Stark shift of 1,1-difluoropropane at 20 kV/cm

Treat 1,1-difluoropropane (SMILES CCC(F)F), with the dihedral H–C–C–C near 60°, as a rigid rotor with principal axes a, b and c, ignoring nuclear spin and any torsion or inversion (whose tunnelling can average away a component of a real dipole). Its calculated dipole (B3LYP/def2-SVPD) is 2.03 D along the a axis, 0.9 D along the b axis and 0.81 D along the c axis. With no angular momentum about the field, a state is a function of the field's direction n = (x, y, z) in the frame (a, b, c). In GHz, with its rounded rotational constants, a coupling of 0.5034 per D·kV/cm and L = −i n×∇ on the unit sphere,

H = 8.74 L_x² + 3.57 L_y² + 2.76 L_z² − 20.4x − 9.1y − 8.2z.

Bound its lowest eigenvalue E, and how well 20 kV/cm orients the dipole. All claims are about this model, not about experiment.

Bounds, including derived ones and any figure marked "at least", are rounded outwards (lower ones down, upper ones up), and the field term's minimum is rounded down. Gaps and percentages come from the printed bounds.

The field term alone gives E ≥ −23.7952. To use the kinetic energy, take Barta's bound E ≥ min Hψ/ψ with ψ = exp(k·n). The linear part of this local energy is (6.33k_x − 20.4)x + (11.5k_y − 9.1)y + (12.31k_z − 8.2)z, and the rest is −8.74(n×k)_x² − 3.57(n×k)_y² − 2.76(n×k)_z². Cancelling the linear part, with k ≈ (3.22, 0.791, 0.666), proves E ≥ −45.0, worse than before. The better choice k = (1.33, 0.43, 0.379) has

Hψ/ψ ≈ −11.981x − 4.155y − 3.535z − 1.023x² + 3.157xy + 3.599xz − 6.138y² + 2.849yz − 7.931z².

Add 8.83(x² + y² + z² − 1), which is zero, and complete the squares:

7.807(x + 0.2022y + 0.2305z − 0.7673)² + 2.373(y + 0.4469z − 0.365)² + 0.0103(z + 0.06906)² − 13.743.

Done in exact fractions, this gives E ≥ −13.75.

From above, k = (1.65, 0.52, 0.45) has |⟨n⟩| = coth 2|k| − 1/(2|k|) = 0.7218609, with |k| = 1.787568, and energy (0.7218609/1.787568)(3.165·1.65² + 5.75·0.52² + 6.155·0.45² − 20.4·1.65 − 9.1·0.52 − 8.2·0.45). Hence E ≤ −12.382.

For a convergent ladder, keep the spherical harmonics up to J, and within the rest replace the field term by its minimum, about −23.7952. That lowers H and leaves only shell J + 1 coupled; higher shells lie above 2.76(J + 2)(J + 3) − 23.7952. At J = 0 the coupled levels solve E = −20.4²/[3(−17.47 − E)] − 9.1²/[3(−12.30 − E)] − 8.2²/[3(−11.49 − E)], and the bound is the least of all these.

J | lower | Ritz (upper) | gap/|E| | time
0 | −25 | 0 | 201% | 4 ms
1 | −15.9 | −10.4 | 44% | 6 ms
2 | −12.58 | −12.28 | 2.4% | 5 ms
3 | −12.4495 | −12.4418 | 0.062% | 6 ms
4 | −12.44730 | −12.44718 | 0.00096% | 8 ms
5 | −12.447273 | −12.447271 | 1.6×10⁻⁵% | 8 ms

So the exponentials miss E by 10% from below and 0.52% from above, and the ladder passes them at J = 2 and J = 3. Second-order perturbation theory, −(20.4²/6.33 + 9.1²/11.5 + 8.2²/12.31)/3 = −26.1, is too low by at least 13. Harmonic libration about the field, with quanta 12.05 and 15.03, gives half their sum less 23.7952, or −10.26, too high by at least 2.1. Taken alone, the dipole along a gives [−10.696, −10.695], the dipole along b gives [−2.1318, −2.1317] and the dipole along c gives [−1.6648, −1.6647]; their sum is too low by at least 2.0.

E is concave in the field, and its slope against the relative field is −√(20.4² + 9.1² + 8.2²)⟨cos⟩, for the angle between dipole and field. At 19.8 and 20.2 kV/cm it is at least −12.27733 and −12.61757, against at most −12.44727 midway. So (−12.27733 + 12.44727)/0.01 ≤ √(20.4² + 9.1² + 8.2²)⟨cos⟩ ≤ (−12.44727 + 12.61757)/0.01, and for 1,1-difluoropropane ⟨cos⟩ lies in [0.7141, 0.7157]. The last Ritz state has ⟨n⟩ = (0.666, 0.212, 0.181), uncertified, for a dipole along (0.857, 0.382, 0.345). The next eigenvalue of this H, 6.33 above E without a field, lies in [2.658833, 2.658860] by the last row's matrices, which is 15.1061 to 15.1062 above it.

Gaps and ratios use the printed bounds unless stated. Intermediate decimals and uncertified values are each rounded from full precision. The comparisons with E use the table's best bounds, which are tighter than the worked exponentials'.